The mixture A₄B₂ in a three-dimensional trap, with Gaussian forces

Four bosons A of mass 1 and two bosons B of mass 1 move in ℝ³, each with p²/2m + ½mx² (ħ = ω = 1). A pair at distance r has V = −2 exp(−r²/4) for AA, V = −4 exp(−r²/4) for AB and V = 4 exp(−r²/4) for BB. E is the ground-state energy.

Bounds, including those on the pairs' levels, are rounded outwards (lower ones down, upper ones up). The gap and percentages come from the printed numbers.

The total mass is 4 + 2 = 6. Post's identity makes H − 3/2 a sum of pair terms ½wp² + ½kr² + V, with k = mm′/6 and w = (m + m′)²/(6mm′). Bazley's projection certifies their levels.
pair | number | k | w | √(wk) | first order | level ≥
AA | 6 | 1/6 | 2/3 | 0.3333 | 0.5000 − 1.0887 | −0.8101
AB | 8 | 1/6 | 2/3 | 0.3333 | 0.5000 − 2.1773 | −2.3433
BB | 1 | 1/6 | 2/3 | 0.3333 | 0.5000 + 2.1773 | 1.5197
So E ≥ 1.5 − 6 × 0.8101 − 8 × 2.3433 + 1.5197 = −20.5873.

The internal kinetic energy of A₄ and B₂ can be reshared, since any normalized mix of pᵢ − P/N, pⱼ − P′/N′ and two species' relative momentum is conjugate to r, with P and P′ their total momenta. A share s from N bosons of total mass M gives like pairs w = 4s/M, and n unlike pairs √w = Σ√(s(N − 1)²/Mn) + √((M + M′)²/6MM′n). A gives 0.522 (was 2/3) to AA and 0.478 (was 1/3) to AB; B gives 0.97 (was 2/3) to AB and 0.03 (was 1/3) to BB (0.35 s to optimize).
pair | w, rounded down | √(wk) | first order | level ≥
AA | 0.522 × 1 ≥ 0.52200 | 0.29496 | 0.4424 − 1.1545 | −0.9338
AB | [√(0.478 × 9/32) + √(0.97 × 1/16) + √(3/32)]² ≥ 0.84468 | 0.3752 | 0.5628 − 2.0474 | −2.1560
BB | 0.03 × 2 ≥ 0.060000 | 0.1000 | 0.1500 + 3.2435 | 1.2718
Now E ≥ 1.5 − 6 × 0.9338 − 8 × 2.1560 + 1.2718 = −20.0790.

From above take exp(−½Σar²), with a = 0.37 for AA, 0.49 for AB and −0.0034 for BB. A pair has ⟨r²⟩ = (3/2)R and ⟨exp(−r²/4)⟩ = (1 + R/4)^(−3/2), where R is its resistance in a network of conductances a. Modes within A have stiffness 4 × 0.37 + 2 × 0.49 = 2.46 and within B have stiffness 4 × 0.49 − 2 × 0.0034 = 1.9532. Energies are rounded up.
pair | R | (3/4)a(1/m + 1/m′) | (3/4)kR | ⟨V⟩ | all such pairs
AA | 2/2.46 ≈ 0.8130 | 0.5550 | 0.1017 | −1.5152 | −5.1510
AB | (3/4)/2.46 + (1/2)/1.9532 + 1/3.920 ≈ 0.8160 | 0.7350 | 0.1020 | −3.0277 | −17.5256
BB | 2/1.9532 ≈ 1.02396 | −0.0051 | 0.1280 | 2.8418 | 2.9647
With the centre of mass, E ≤ −18.2119.

So −20.0790 ≤ E ≤ −18.2119. The gap 1.8671 is 5.2% of the trial state's Σ|⟨V⟩| = 36.2, and resharing closed 21% of Post's. Gaussians of the unrounded widths overshoot the reshared levels by totals of 0.0111 for AA, 0.0535 for AB and 1.7419 for BB, leaving 0.0606 for the trial state's extra kinetic energy and rounding. Attraction wins, as E is below the free 9. Without the trap this state has internal energy −21.266 or less, so some of the atoms bind by themselves.

Changing only AB gives:
V for AB | A's share to AB | Post | reshared | upper
4 exp(−r²/4) | 0.057 | 10.316 | 10.881 | 14.149
−2 exp(−r²/4) | 0.329 | −8.322 | −8.130 | −6.598
−8 exp(−r²/4) | 0.641 | −47.061 | −45.647 | −43.502